Consistent marginals for the spin-1 XX chain with a field along x and off-diagonal exchange

Each site n ∈ ℤ has a spin Sₙ of length 1 (ħ = 1), and

H = Σₙ [−(SˣₙSˣₙ₊₁ + SʸₙSʸₙ₊₁) − 2 Sˣₙ + 0.5 (SᶻₙSˣₙ₊₁ + SˣₙSᶻₙ₊₁)].

Bound the ground-state energy per site, e, by requiring a cluster's density matrix to look translation invariant.

Gaps and percentages come from the printed, rounded numbers, unless stated otherwise.

On S₁S₂S₃, sharing each term equally among its copies gives

K = −(1/2) (Sˣ₁Sˣ₂ + Sʸ₁Sʸ₂ + Sˣ₂Sˣ₃ + Sʸ₂Sʸ₃) − (2/3) (Sˣ₁ + Sˣ₂ + Sˣ₃) + (1/4) (Sᶻ₁Sˣ₂ + Sˣ₁Sᶻ₂ + Sᶻ₂Sˣ₃ + Sˣ₂Sᶻ₃),

whose translates add up to H. The lowest of the 27 levels of K is −3.1929. So e ≥ −3.1929 (bounds are verified and rounded outwards). Averaged over translations, the true state has the same reduced density matrix (marginal) on S₁S₂ and S₂S₃, and minimizing ⟨K⟩ under that condition raises the bound to −3.1706. To see what matters, each row below requires one more operator to have the same mean on all its copies in the cluster. Each was picked for its gain and simplicity, from up to 13 tried at that step.

operator | copies' means in the previous optimal density matrix | e ≥ | part of the full gain so far | lost if only this row is dropped (from unrounded values)
Sˣₙ | 0.964, 0.928, 0.964 | −3.18352 | 42% | 85%
Sᶻₙ | −0.258, −0.209, −0.258 | −3.1719 | 94% | 58%
(Sᶻₙ)² | 0.497, 0.529, 0.497 | −3.1706 | 100% | 6%

The multipliers of these conditions add terms that cancel between translates. Rounded, they give the certificate

K′ = −0.5 (Sˣ₁Sˣ₂ + Sʸ₁Sʸ₂) − 0.5 (Sˣ₂Sˣ₃ + Sʸ₂Sʸ₃) + 0.3 Sˣ₁ − 2.6 Sˣ₂ + 0.3 Sˣ₃ + 0.25 (Sᶻ₁Sˣ₂ + Sˣ₁Sᶻ₂) + 0.25 (Sᶻ₂Sˣ₃ + Sˣ₂Sᶻ₃) − 0.2 Sᶻ₁ + 0.4 Sᶻ₂ − 0.2 Sᶻ₃ − 0.05 (Sᶻ₁)² + 0.1 (Sᶻ₂)² − 0.05 (Sᶻ₃)².

The lowest of the 27 levels of K′ is −3.17084. So e ≥ −3.1709. The last row's −3.1706 uses the multipliers before rounding, in a separate certificate.

On S₁…S₄, equal shares give −3.18357, and equal marginals on S₁S₂S₃ and S₂S₃S₄ give −3.16577.

operator | copies' means in the previous optimal density matrix | e ≥ | part of the full gain so far | lost if only this row is dropped (from unrounded values)
Sˣₙ | 0.969, 0.942, 0.942, 0.969 | −3.17768 | 33% | 18%
SᶻₙSˣₙ₊₁ + SˣₙSᶻₙ₊₁ | −0.509, −0.463, −0.509 | −3.16912 | 81% | 60%
(Sᶻₙ)² | 0.476, 0.527, 0.527, 0.476 | −3.16678 | 94% | 10%
SˣₙSˣₙ₊₁ | 0.922, 0.919, 0.922 | −3.16595 | 99% | 5%

Rounded, the multipliers of these conditions give

K″ = −0.33 (Sˣ₁Sˣ₂ + Sʸ₁Sʸ₂) − 0.34 (Sˣ₂Sˣ₃ + Sʸ₂Sʸ₃) − 0.33 (Sˣ₃Sˣ₄ + Sʸ₃Sʸ₄) − 0.03 Sˣ₁ − 0.97 Sˣ₂ − 0.97 Sˣ₃ − 0.03 Sˣ₄ + 0.01 (Sᶻ₁Sˣ₂ + Sˣ₁Sᶻ₂) + 0.48 (Sᶻ₂Sˣ₃ + Sˣ₂Sᶻ₃) + 0.01 (Sᶻ₃Sˣ₄ + Sˣ₃Sᶻ₄) − 0.03 (Sᶻ₁)² + 0.03 (Sᶻ₂)² + 0.03 (Sᶻ₃)² − 0.03 (Sᶻ₄)² + 0.31 Sˣ₁Sˣ₂ − 0.62 Sˣ₂Sˣ₃ + 0.31 Sˣ₃Sˣ₄.

The lowest of the 81 levels of K″ is −3.166682. So e ≥ −3.16669. The last row's −3.16595 uses the multipliers before rounding, and the full −3.16577 uses all the conditions, in separate certificates.

Matrix-product states of bond dimension χ give e ≤ −3.1646 (χ = 2) and −3.16483 (χ = 4 to 32). The best product state found has −3.11733, so the correlation energy is about 0.04750. The table's three lower bounds impose no condition, equal means for the terms of H, and equal marginals. The gap from the third to −3.16483 is given relative to the correlation energy.

cluster | states | no condition | terms of H | marginals | gap | time
S₁S₂ | 9 | −3.231 | −3.231 | −3.231 | 139% | 0.3 s
S₁S₂S₃ | 27 | −3.1929 | −3.18352 | −3.1706 | 12% | 0.02 s
S₁…S₄ | 81 | −3.18357 | −3.1678 | −3.16577 | 2.0% | 0.1 s

Hence −3.16577 ≤ e ≤ −3.16483. The lower bound comes from the marginals on S₁…S₄, by a separate certificate that is not printed. On S₁…S₄, operators outside H close 68% of the gap left at −3.1678.

uncertified mean | optimum on 3 spins | on 4 | trial state
SˣₙSˣₙ₊₁ + SʸₙSʸₙ₊₁ | 1.018 | 1.008 | 1.006
Sˣₙ | 0.956 | 0.958 | 0.959
SᶻₙSˣₙ₊₁ + SˣₙSᶻₙ₊₁ | −0.481 | −0.482 | −0.482
Sᶻₙ | −0.229 | −0.230 | −0.230
(Sᶻₙ)² | 0.524 | 0.525 | 0.525

The optimum has entropy under 0.01 bits on S₁S₂S₃ but 0.12 on S₁S₂, a drop that no translation-invariant state can have. On S₁…S₄ the drop is 0.11 bits.

With coefficient g on O = SᶻₙSˣₙ₊₁ + SˣₙSᶻₙ₊₁, equal marginals within S₁…S₄ and freshly optimized trial states with χ ≤ 16 give:

g | e ≥ | e ≤ | product state | gap | ⟨O⟩ at the optimum | in the trial state
0.25 | −3.07149 | −3.07053 | −3.03072 | 2.4% | −0.263 | −0.263
0.5 | −3.16577 | −3.16483 | −3.11733 | 2.0% | −0.482 | −0.482
0.75 | −3.30740 | −3.30646 | −3.24747 | 1.6% | −0.642 | −0.642
1 | −3.48290 | −3.48190 | −3.40870 | 1.4% | −0.755 | −0.755
1.5 | −3.8980 | −3.8964 | −3.7896 | 1.5% | −0.890 | −0.889